An electron in a hard sphere with an axial octupole

In atomic units and without spin, H = ½p² + 8(2z³ − 3x²z − 3y²z) in the continuum ball r < 1, with ψ = 0 at its wall. Enclose E, the lowest level with L_z = 0. Levels are counted within that sector.

Bounds are rounded outwards (lower ones and floors down, upper ones up). Gaps come from the printed numbers.

Split off U = 8(2z³ − 3x²z − 3y²z), which is at least −16 in the ball. The rest separates, and local energies bound its first levels:
level | orbital | at least | with U = −16
1 | 1s | 4.93 | −11.07
2 | 2p | 10.09 | −5.91
3 | 3d | 16.60 | 0.60
4 | 2s | 19.73 | 3.73
5 | 4f | 24.41 | 8.41
6 | 3p | 29.83 | 13.83

Try f = (1 − r)Y(0, 0), where Y(ℓ, m) are normalized spherical harmonics with Condon–Shortley signs.
  (2z³ − 3x²z − 3y²z)Y(0, 0) = r³[(2√7/7)Y(3, 0)], and ⟨r³⟩ = 5/28.
With ⟨½p²⟩ = 5, E ≤ 5, and the variance is 7.216. Temple's bound E ≥ ⟨H⟩ − variance/(ρ − ⟨H⟩) needs a floor ρ under level 2 but above ⟨H⟩, and −5.91 is too low.

To raise it, replace U by sU − 16(1 − s), so that every level rises with s. A floor ρ for one level then stays valid at larger s. There, each negative root of (H − ρ)v = μ(H − ρ)²v in a basis gives a floor ρ + 1/μ for one of the levels below (Lehmann). With 105 polynomials, and each s chosen beforehand from their Ritz values:
s | floor used | new floors, from level 1 | seconds, given the matrices
0.3 | 13.83 for level 6 | −6.28, −1.15, 5.40, 8.48, 13.25 | 0.007
0.55 | 13.25 for level 5 | −2.30, 2.75, 9.38, 12.36 | 0.006
0.7 | 12.36 for level 4 | 0.08, 5.07, 11.76 | 0.006
1 | 11.76 for level 3 | 4.82, 9.64 | 0.006
With ρ = 9.64 as the floor for level 2, the single function f gives about 5.000 − 7.216/4.64, so E ≥ 3.4. Three orthogonal functions, each normalized, do better:
function | row of H | row of H² | coefficient
(1 − r)Y(0, 0) | 5.000, 1.489, 0 | 32.22, 51.18, 21.31 | 50
r³(1 − r)Y(3, 0) | 1.489, 27.500, 11.449 | 51.18, 1152.37, 2075.38 | −4
r³(1 − r)(r − 3/4)Y(3, 0) | 0, 11.449, 67.167 | 21.31, 2075.38, 8600.69 | 1
That mixture has ⟨H⟩ ≈ 12319.975/2517 ≈ 4.895, ⟨H²⟩ ≈ 72644.57/2517 ≈ 28.86 and variance 4.90, so 3.8 ≤ E ≤ 4.9.

Lehmann's lower bound is Temple's for the best mixture. Here it and Ritz's upper bound use polynomials in r, x, y and z that vanish at the wall, and Δ ≈ 4.81 is the distance to level 2.
degree | functions | Lehmann from 9.64 | Ritz | gap/Δ | seconds, given the matrices
1 | 1 | 3.4 | 5.1 | 0.35 | 0.005
2 | 3 | 3.4 | 5.1 | 0.35 | 0.005
3 | 6 | 4.50 | 4.94 | 0.091 | 0.004
4 | 10 | 4.66 | 4.85 | 0.040 | 0.005
5 | 15 | 4.817 | 4.832 | 0.0031 | 0.005
7 | 28 | 4.8275 | 4.8301 | 5.4e-4 | 0.006
9 | 45 | 4.829952 | 4.829977 | 5.2e-6 | 0.006
11 | 66 | 4.82997536 | 4.82997577 | 8.5e-8 | 0.008
The first floor, −5.91, is below E itself.

The best function has ⟨2z³ − 3x²z − 3y²z⟩ ≈ −0.0268 (f has 0), and its largest weights are 0.9945 on Y(0, 0), 0.0054 on Y(3, 0), 7.2e-5 on Y(2, 0), 1.4e-5 on Y(1, 0) and 1.3e-5 on Y(4, 0) (uncertified).

Scaling the applied field:
factor | steps in s | level 2's floor before | after | lower | upper
0.1 | 1 | 8.49 | 10.09 | 4.9337 | 4.9338
0.3 | 1 | 5.29 | 10.05 | 4.9255 | 4.9256
0.7 | 3 | −1.11 | 9.87 | 4.8840 | 4.8841
1 | 4 | −5.91 | 9.64 | 4.8299 | 4.8300
1.3 | 5 | −10.71 | 9.32 | 4.7545 | 4.7546